Temple and Schur bounds for V₅ as a centred tetrahedron

All 5 sites are V⁴⁺ (s = 1/2). H = Σ J Sᵢ·Sⱼ over 10 bonds (model values, cm⁻¹):
J = 45 on 1–3
J = 40 on 1–2, 1–4, 2–3, 2–4, 3–4
J = 24 on 3–5
J = 20 on 1–5, 2–5, 4–5
Bound E(S), the lowest energy of total spin S, and find the ground state's spin.

Bounds are rounded outwards (lower ones down, upper ones up), and the squared elements w and the terms of Schur's sum are rounded up. Errors and differences come from the printed numbers.

With S(…) summing spins, H is H₀ = 45 S₁·S₃ + 40 S(1,3)·S₄ + 40 S(1,3,4)·S₂ + 20 S(1,2,3,4)·S₅ plus V = 4 S₃·S₅. If S(1,3), S(1,3,4) and S(1,2,3,4) have spins a, b and c, H₀ has Kambe's levels ε = 2.5 a(a+1) + 10 c(c+1) + 10 S(S+1) − 71.25. Also 4 S₃·S₅ ≥ −4×(1/2)×(1/2 + 1) = −3.

By Weyl, a sector's nth level is at least its nth ε − 3; ρ is this bound for n = 2. Its first Kambe state has ⟨H⟩ = η ≥ E, where each bond of V adds J × projection factors × the dot product of the groups it joins. V's squared elements w to other states follow from 6j symbols, and only nonzero ones are listed. Temple gives E ≥ η − Σw/(ρ − η) if η < ρ. The Schur complement gives E ≥ L if L < ρ and Σ w/(ε − 3 − L) ≤ η − L.

S = 1/2, 5 multiplets: (a, b, c) = (0, 1/2, 0) at ε = −63.75, (1, 1/2, 0) at −58.75, (0, 1/2, 1) at −43.75, (1, 1/2, 1) at −38.75, …
  η = −63.75 + 0 = −63.75, and ρ = −61.75.
  To (1, 1/2, 1) at −38.75: w = 4²×1/16 = 1
  To (1, 3/2, 1) at −38.75: w = 4²×1/8 = 2
  Temple: E ≥ −63.75 − 3/2 ≥ −65.250.
  Schur: L = −63.8856 works, as 1/22.1356 + 2/22.1356 ≤ 0.04518 + 0.09036 = 0.13554 ≤ 0.1356.

S = 3/2, 4 multiplets: (a, b, c) = (0, 1/2, 1) at ε = −13.75, (1, 1/2, 1) at −8.75, (1, 3/2, 1) at −8.75, (1, 3/2, 2) at 31.25.
  η = −13.75 + 0 = −13.75, and ρ = −11.75.
  To (1, 1/2, 1) at −8.75: w = 4²×1/48 < 0.3334
  To (1, 3/2, 1) at −8.75: w = 4²×1/96 < 0.1667
  To (1, 3/2, 2) at 31.25: w = 4²×5/32 = 2.5
  Temple: E ≥ −13.75 − 3.0001/2 ≥ −15.251.
  Schur: L = −14.029 works, as 0.3334/2.279 + 0.1667/2.279 + 2.5/42.279 ≤ 0.1463 + 0.0732 + 0.0592 = 0.2787 ≤ 0.279.

Diagonalization certifies −63.8798 ≤ E(1/2) ≤ −63.8797. Errors from that upper end, relative to η − E ≈ −63.75 + 63.8797 = 0.1297, with Schur and Ritz keeping the lowest Kambe states exactly:
  Weyl: ≥ −66.75 (2213%)
  Temple: ≥ −65.250 (1057%)
  1 to 3 states: ≥ −63.8856 (4.5%), ≤ −63.75 (100%)
Second-order perturbation theory, −63.75 − 1/25 − 2/25 ≈ −63.8700, is too high by 7.5% of η − E.

For other spins Weyl gives E(5/2) ≥ 78.25 from (1, 3/2, 2). So S = 1/2 is lowest, by between −14.029 + 63.8797 = 49.8507 and −13.75 + 63.8798 = 50.1298 cm⁻¹.